Cutting a C₁₁H₁₁ radical with one hexagon into fragments: lower bounds in the extended Hubbard model

The molecule is C₁₁H₁₁, with the SMILES [CH2]C(=C)C=C1C=CC(=C)C=C1. Its 11 carbons, numbered in that order, have one π orbital each, and the 11 bonds are 1–2–3, 4–5–6–7–8–9, 10–11, 2–4, 5–11 and 8–10. The Hamiltonian is H = −t Σ hᵢⱼ + U Σ nᵢ↑nᵢ↓ + V Σ (nᵢ − 1)(nⱼ − 1), where hᵢⱼ = Σσ (c†ᵢσ cⱼσ + h.c.) hops along a bond. Here t = 1, U = 4 and V = 1 on the bonds, so energies are in units of t.

We bound E₀, the lowest energy of this finite lattice model with 11 π electrons, using interacting pieces of at most six atoms.

Bounds are rounded outwards (lower ones down, upper ones up). Gaps and percentages come from the printed numbers.

From above, the best determinant found gives −6.250 and a Lanczos vector of spin 1/2 over 213,444 determinants gives E₀ ≤ −7.163, with a hopping energy of −11.2. For a lower bound, put xᵢ = nᵢ − 1 and qᵢ = xᵢ²/2. Since Σxᵢ = 0, the on-site terms equal 4Σqᵢ. If H is cut into pieces, E₀ is at least the sum of their lowest eigenvalues, each taken over all electron numbers N and spins S (Anderson's bound).

Start with the stars (an atom and its neighbours). A piece that lies inside a larger one is dropped. Each term is shared equally among those of the eight pieces that contain it. Like pieces share a row.

piece | how many | N, S | energy ≥
−(h₁₂ + h₂₃) − (1/2)h₂₄ + 4(q₁ + q₃) + 2q₂ + (4/3)q₄ + x₁x₂ + x₂x₃ + (1/2)x₂x₄ | 1 | 4, 1 | −1.9109
−(1/2)(h₂₄ + h₄₅) + 2q₂ + (4/3)q₄ + q₅ + (1/2)(x₂x₄ + x₄x₅) | 1 | 3, 1/2 | −0.9369
−(1/2)(h₄₅ + h₅₆ + h₅,₁₁) + (4/3)(q₄ + q₆ + q₁₁) + q₅ + (1/2)(x₄x₅ + x₅x₆ + x₅x₁₁) | 1 | 4, 1 | −1.2794
−(1/2)(h₅₆ + h₆₇) + q₅ + (4/3)(q₆ + q₇) + (1/2)(x₅x₆ + x₆x₇) | 2 | 3, 1/2 | −0.9948
−(1/2)(h₆₇ + h₇₈) + (4/3)(q₆ + q₇ + q₈) + (1/2)(x₆x₇ + x₇x₈) | 2 | 3, 1/2 | −0.9554
−(1/2)(h₇₈ + h₈,₁₀) − h₈₉ + (4/3)(q₇ + q₈ + q₁₀) + 4q₉ + (1/2)(x₇x₈ + x₈x₁₀) + x₈x₉ | 1 | 4, 1 | −1.6741

So E₀ ≥ −1.9109 − 0.9369 − 1.2794 − 2×0.9948 − 2×0.9554 − 1.6741 = −9.7017. The pieces' ground states disagree: ⟨h₇₈⟩ is 0.75 in {7, 8, 9, 10} but 1.31 in {6, 7, 8} (the symmetry-averaged trial state has 0.82), and ⟨q₄⟩ is 0.036 in {1, 2, 3, 4} but 0.182 in {2, 4, 5} (the trial state has 0.114). Moving a little of a term to the piece where it contributes the higher energy raises the sum.

The next table tunes the shares, then adds a free-electron piece that spans the whole graph (its minimum is −Σ|one-electron levels|), and then lets overlapping pieces trade terms Sᵢ·Sⱼ, xᵢxⱼ and longer hops that cancel in the sum. A linking piece is a bond that those rings miss, with its neighbours if that makes at most six.

pieces | how many | atoms in each | equal | tuned | free piece | trades | gap/hopping energy | seconds
bonds | 11 | 2 | −17.289 | −17.178 | −11.726 | −11.726 | 41% | 1.4
stars | 8 | 3–4 | −9.702 | −8.214 | −8.214 | −8.164 | 8.9% | 2.7
connected triples | 14 | 3 | −10.947 | −9.754 | −9.441 | −9.408 | 20% | 2.8
hexagons with linking pieces | 4 | 4–6 | −9.348 | −7.860 | −7.860 | −7.732 | 5.1% | 9.4
connected sets of four | 17 | 4 | −10.592 | −8.140 | −8.140 | −7.831 | 6.0% | 8.2
bonds with all their neighbours | 8 | 4–5 | −9.518 | −7.846 | −7.846 | −7.651 | 4.4% | 7.0

For the bonds with all their neighbours, the three steps remove 71%, 0% and 8% of the equal shares' gap. The bonds with all their neighbours end above the hexagons with linking pieces, although the latter have up to six atoms.

Here is a whole certificate on the hexagons with linking pieces, with the shares from the column “trades” rounded. A piece's slack is its mean in the trial state less its bound.

piece | copies | N, S | energy ≥ | slack
−0.99(h₁₂ + h₂₃) − 0.06(h₁₅ + h₃₅) − 0.89h₂₄ − 0.41h₄₅ + 4(q₁ + q₃) + 4.02q₂ + 2.64q₄ + 0.01q₅ + x₁x₂ + x₂x₃ + 0.93x₂x₄ − 0.2x₂x₅ − 0.11x₄x₅ + 0.18S₂·S₄ + 0.34S₂·S₅ − 0.26S₄·S₅ | 1 | 4, 1 or 6, 1 | −2.006 | 0.045
−0.14h₂₄ − 0.03(h₂₆ + h₂,₁₁) − 0.46h₄₅ − 0.42(h₅₆ + h₅,₁₁) − 0.02q₂ + 1.36q₄ + 3.72q₅ + 0.13(q₆ + q₁₁) + 0.07x₂x₄ + 0.2x₂x₅ + 1.11x₄x₅ + 0.49(x₅x₆ + x₅x₁₁) + 0.06x₆x₁₁ − 0.18S₂·S₄ − 0.34S₂·S₅ + 0.26S₄·S₅ + 0.09(S₅·S₆ + S₅·S₁₁) + 0.14S₆·S₁₁ | 1 | 4, 0 or 6, 0 | −1.007 | 0.121
−0.43(h₅₆ + h₅,₁₁ + h₇₈ + h₈,₁₀) − 0.22h₅₈ − (h₆₇ + h₁₀,₁₁) + 0.27q₅ + 3.87(q₆ + q₁₁) + 3.84(q₇ + q₁₀) − 0.03q₈ + 0.51(x₅x₆ + x₅x₁₁) + x₆x₇ + x₁₀x₁₁ − 0.06(x₆x₁₁ + x₇x₁₀) + 0.37(x₇x₈ + x₈x₁₀) − 0.09(S₅·S₆ + S₅·S₁₁) − 0.14S₆·S₁₁ − 0.16(S₇·S₈ + S₈·S₁₀) − 0.24S₇·S₁₀ | 1 | 6, 0 | −2.516 | 0.114
−0.49(h₇₈ + h₈,₁₀) − 0.91h₈₉ + 0.16(q₇ + q₁₀) + 4.03q₈ + 4q₉ + 0.63(x₇x₈ + x₈x₁₀) + 0.06x₇x₁₀ + x₈x₉ + 0.16(S₇·S₈ + S₈·S₁₀) + 0.24S₇·S₁₀ | 1 | 3, 1/2 or 5, 1/2 | −1.278 | 0.085
−0.01(h₁₂ + h₂₃) + 0.06(h₁₅ + h₃₅) + 0.03(h₂₄ + h₂₆ + h₂,₁₁) − 0.13h₄₅ − 0.15(h₅₆ + h₅,₁₁) + 0.22h₅₈ − 0.08(h₇₈ + h₈,₁₀) − 0.09h₈₉ | 1 | free | −0.953 | 0.232

So E₀ ≥ −2.006 − 1.007 − 2.516 − 1.278 − 0.953 = −7.760. The slacks add up to 0.597, which is this certificate's gap, and 39% of that lies in the free piece. The best entry in the table of all the cuts gives −7.651 ≤ E₀ ≤ −7.163.